Temple's bound for LiH₅⁷⁺ as a piece of the simple cubic lattice

Nuclei 1–6, of charges 3, 1, 1, 1, 1, 1, are fixed at (0,0,0), (0,0,1), (0,1,0), (0,1,1), (1,0,1) and (1,1,1), in units of 2. An electron in ℝ³, at distances r₁, …, r₆ from them, has H = −½Δ − 3/r₁ − 1/r₂ − … − 1/r₆ in atomic units. We enclose its ground energy E from a trial function's mean ⟨H⟩ and variance σ².

Bounds are rounded outwards (lower ones down, upper ones up), and gaps come from the printed numbers. Each basis's ⟨H⟩ and Eckart's numerator are rounded up, and ρ and Eckart's denominator down.

The point group is C₁, and no two sites are equivalent. The distances, which the sums use unrounded, are
site | to 1 | to 2 | to 3 | to 4 | to 5 | to 6 | others' charge/distance, summed | ⟨H⟩ in its 1s orbital
1 | 0 | 2 | 2 | 2.83 | 2.83 | 3.46 | 2.00 | −6.50
2 | 2 | 0 | 2.83 | 2 | 2 | 2.83 | 3.21 | −3.56
3 | 2 | 2.83 | 0 | 2 | 3.46 | 2.83 | 3.00 | −3.38
4 | 2.83 | 2 | 2 | 0 | 2.83 | 2 | 2.91 | −3.31
5 | 2.83 | 2 | 3.46 | 2.83 | 0 | 2 | 2.70 | −3.13
6 | 3.46 | 2.83 | 2.83 | 2 | 2 | 0 | 2.57 | −3.00

If ρ is at most the next level, then ⟨(H−E)(H−ρ)⟩ ≥ 0, so E ≥ ⟨H⟩ − σ²/(ρ − ⟨H⟩) once ⟨H⟩ < ρ. Birman–Schwinger with N Sturmian shells on each of the 6 sites and a bounded tail certifies these floors under the first three levels:
N | lowest | second | third | time
2 | −10.9 | −5.63 | −5.58 | 30 ms
4 | −8.04 | −4.13 | −3.68 | 70 ms
6 | −7.13 | −4.01 | −3.52 | 0.4 s
8 | −6.805 | −3.970 | −3.495 | 2.5 s
So take ρ = −3.97.

As a first trial function u, add up
3e^(−0.8r₁²) + 10e^(−6r₁²).
With T = −½Δ and V = T − H, normalized u has ⟨T⟩ = 3.34, ⟨V⟩ = 9.53, ‖Tu‖² = 35.2, 2⟨Tu,Vu⟩ = 113.5 and ⟨V²⟩ = 137.9. So ⟨H⟩ is in [−6.20, −6.19] and σ² = ‖Hu‖² − ⟨H⟩² ≈ 35.2 − 113.5 + 137.9 − 38.4, from unrounded integrals, is at most 21.3, which gives E ≥ −6.20 − 21.3/2.22 ≥ −15.8.

Now give each site Gaussians with exponents 0.15×2.5ʲ, j = 0–31 for s, 1–10 for p, 1–6 for d and 2–4 for f; the interval integrals take 20 s. Temple uses the Ritz vector, and Lehmann's bound is Temple's maximized over the basis, which grows in j or in angular momentum, whichever gives the smaller σ². The split is the percentage of σ² within 0.05 of a site, from 0.05 to 0.5, and beyond 0.5 (uncertified).
basis | size | ⟨H⟩ | σ² ≤ | split | Temple | Lehmann | its gap/(−E)
s, j≤3 | 24 | −5.922 | 18.2 | 40/53/7 | −15.25 | −10.80 | 75%
s, j≤6 | 42 | −6.477 | 16.8 | 88/12/<1 | −13.18 | −9.65 | 49%
s, j≤10 | 66 | −6.497 | 3.55 | 98/1/1 | −7.91 | −7.58 | 17%
s, j≤15 | 96 | −6.497 | 0.415 | 89/2/9 | −6.67 | −6.66 | 2.5%
s, j≤20 | 126 | −6.4976 | 0.0827 | 46/11/43 | −6.531 | −6.528 | 0.47%
sp, j≤20 | 306 | −6.5073 | 0.0396 | 94/1/5 | −6.523 | −6.523 | 0.24%
sp, j≤25 | 336 | −6.50737 | 0.00605 | 63/3/34 | −6.5098 | −6.5097 | 0.036%
sp, j≤31 | 372 | −6.507378 | 0.00251 | 11/7/82 | −6.50837 | −6.50822 | 0.013%
spd, j≤31 | 552 | −6.507634 | 0.000632 | 39/9/52 | −6.50789 | −6.50788 | 0.0038%
spdf, j≤31 | 678 | −6.507647 | 0.000481 | 51/11/38 | −6.50784 | −6.50783 | 0.0028%
In the last row Temple's bound is 0.000481/2.54 ≈ 0.00019 under ⟨H⟩, and beats the Sturmian floor −6.805.

Raising the top exponent from 1431 to 139698 divides σ² by 8.6 and lifts Temple's bound by 1.2, while the unrounded ⟨H⟩ moves by 9×10⁻⁵. A missing cusp costs variance in proportion to (charge × ψ)² at the site. The best ψ has |ψ| = 2.9 at {1}, |ψ| = 0.021 at {2}, |ψ| = 0.019 at {3}, |ψ| = 0.0029 at {4}, |ψ| = 0.0022 at {5} and |ψ| = 0.00049 at {6}, which, counting every site, predicts shares of 100%, <1%, <1%, <1%, <1% and <1%; within 0.05 of the sites, the row s, j≤10 has 100%, <1%, <1%, <1%, <1% and <1%. In the row s, j≤6, Lehmann's vector cuts Temple's error, measured from −6.507647, 2.1-fold although only 51% of it is the wanted state; 34% is the last row's second Ritz state, at −3.94.

Leaving out some of the 678 functions moves the two unrounded bounds as follows:
left out | ⟨H⟩ rises by | Lehmann falls by
j>10 | 9.2×10⁻⁵ | 0.52
exponents up to 0.375 | 0.00012 | 0.00013
p | 0.0041 | 0.0040
d | 0.00022 | 0.00033
f | 1.3×10⁻⁵ | 4.4×10⁻⁵
those on {1} | 1.7 | 1.4
those on {2} | 6.0×10⁻⁵ | 8.1×10⁻⁵
those on {3} | 5.1×10⁻⁵ | 0.00010
those on {4} | 1.3×10⁻⁶ | 4.3×10⁻⁶
those on {5} | 1.7×10⁻⁶ | 5.4×10⁻⁶
those on {6} | 4.2×10⁻⁷ | 1.5×10⁻⁶

With ρ = −5.63 from N = 2, Temple's last gap would be 0.00055 in place of 0.00019. Lehmann's method with two levels under ρ = −3.5 gives E ≥ −6.50780. Its floor for the second level, with the second Ritz value, puts that level in [−3.9395, −3.9378], which is [2.5681, 2.5700] above E. By Eckart's inequality, at most (⟨H⟩ − E)/(ρ − E) ≤ 0.00016/2.53 ≤ 6.4×10⁻⁵ of the last Ritz vector's squared norm lies outside the true state. Altogether −6.5078 ≤ E ≤ −6.507647.